Casimir inequalities for a spin-½ Heisenberg strip with three sites, one square and one pendant spin per cell

Each cell n ∈ ℤ has spins aₙ, bₙ and cₙ of length ½ (ħ = 1), and

H = Σₙ [2 aₙ·bₙ + aₙ·cₙ + cₙ·aₙ₊₂ + aₙ·aₙ₊₁].

Bound the ground-state energy per cell, e, in exact rationals by adding angular momenta.

Bounds and percentage ranges are rounded outwards (lower ends down, upper ends up), but a fraction's decimal after ≈ is rounded to the nearest. The gap and percentages come from the printed bounds.

Averaged over n, let x = ⟨aₙ·bₙ⟩, y = ⟨aₙ·cₙ + cₙ·aₙ₊₂⟩/2 and z = ⟨aₙ·aₙ₊₁⟩, so that e = 2x + 2y + z. A block here is two groups of spins, with one coupling inside each and one between them. The pairs in a group of total length A add up to [A(A + 1) − Σs(s + 1)]/2, and groups of lengths A ≥ B have a scalar product in [−B(A + 1), AB]. A block's lowest level, averaged over its images under the lattice's symmetries, is a linear inequality on the means, and a linear program combines these.

Single bonds give x ≥ −3/4, y ≥ −3/4 and z ≥ −3/4, so e ≥ −3/2 − 3/2 − 3/4 = −15/4 = −3.75.

Blocks of three spins:
- a₁·(b₁ + c₁) ≥ −½×(1 + 1), so x + y ≥ −1 (the last optimum had −3/2).
- a₁·(b₁ + a₂) ≥ −½×(1 + 1), so x + z ≥ −1 (was −3/2).
- c₁·(a₁ + a₃) ≥ −½×(1 + 1), so y ≥ −1/2 (was −3/4).
Then e = (x + y) + (x + z) + y ≥ −1 − 1 − 1/2 = −5/2 = −2.5. An optimal point is x = −1/2, y = −1/2, z = −1/2.

Blocks of four spins:
- a₃·(c₁ + b₃ + c₃) ≥ −½×(3/2 + 1), so x + 2y ≥ −5/4 (was −3/2).
Then e = (x + 2y) + (x + z) ≥ −5/4 − 1 = −9/4 = −2.25. An optimal point is x = −3/4, y = −1/4, z = −1/4. Such blocks of five or six gain nothing in x, y and z alone.

All two-group blocks of up to six among nine consecutive spins (ordered a₁, b₁, c₁, a₂, …), with 18 unknowns, stay at −9/4.

From above, take products of blocks in which two groups at full length are coupled to their least total spin. The projection theorem gives the moments, and a bond between blocks has their product. Periods of 1, 2 and 3 cells were searched.
- Single spins, repeated every two cells: point a₁, b₂, c₂ up and b₁, c₁, a₂ down. Then x = −1/4, y = −1/4 and z = −1/4, so e ≤ −5/4 = −1.25.
- Pairs, repeated every cell: couple a₁ with b₁ to a singlet, so that ⟨a₁·b₁⟩ = −3/4; point c₁ up. Then x = −3/4, y = 0 and z = 0, so e ≤ −3/2 = −1.5.
- Up to five spins, repeated every two cells: couple b₁ + c₁ (spin 1) with a₁ to total spin ½, pointing up, so that, for example, ⟨a₁·b₁⟩ = −1/2, ⟨bᶻ₁⟩ = 1/3 and ⟨aᶻ₁⟩ = −1/6; likewise b₂ + c₂ with a₂, pointing down. Then x = −1/2, y = (−2×1/2 − 2×1/18)/4 = −5/18 and z = −1/36, so e ≤ −19/12 ≈ −1.5833.

Numerically, weighted clusters of 13 spins certify e ≥ −1.907 (2 s for the best cluster tried), and a matrix-product state of bond dimension 32 certifies e ≤ −1.878 (1 s). The gap between the rational bounds −9/4 and −19/12 is 0.66667, about 35% of |e| ≈ 1.878. By the numerical bounds, the rational lower bound's own error is 51 to 56% of that gap.

The matrix-product state has x = −0.5775, y = −0.2765 and z = −0.1704 (uncertified). Its excess over −9/4 is the sum of each inequality's slack times its multiplier:

inequality | slack | multiplier | product
x + 2y ≥ −5/4 | 0.1195 | 1 | 0.1195
x + z ≥ −1 | 0.2521 | 1 | 0.2521

These products, from the rounded means, add up to 0.3716.

With coupling J on the y and z bonds, e = 2x + 2Jy + Jz. Other blocks then matter too:
- a₂·(a₁ + b₂ + c₂ + a₃) ≥ −½×(2 + 1), so x + y + 2z ≥ −3/2.
- a₃·(c₁ + a₂ + b₃ + c₃) ≥ −½×(2 + 1), so x + 2y + z ≥ −3/2.
- a₃·(c₁ + a₂ + c₃) ≥ −½×(3/2 + 1), so 2y + z ≥ −5/4.

J | optimal x, y, z | e ≥
0 to 2 | −3/4, −1/4, −1/4 | −3/2 − (3/4)J
2 to 8 | −1/4, −1/2, −1/4 | −1/2 − (5/4)J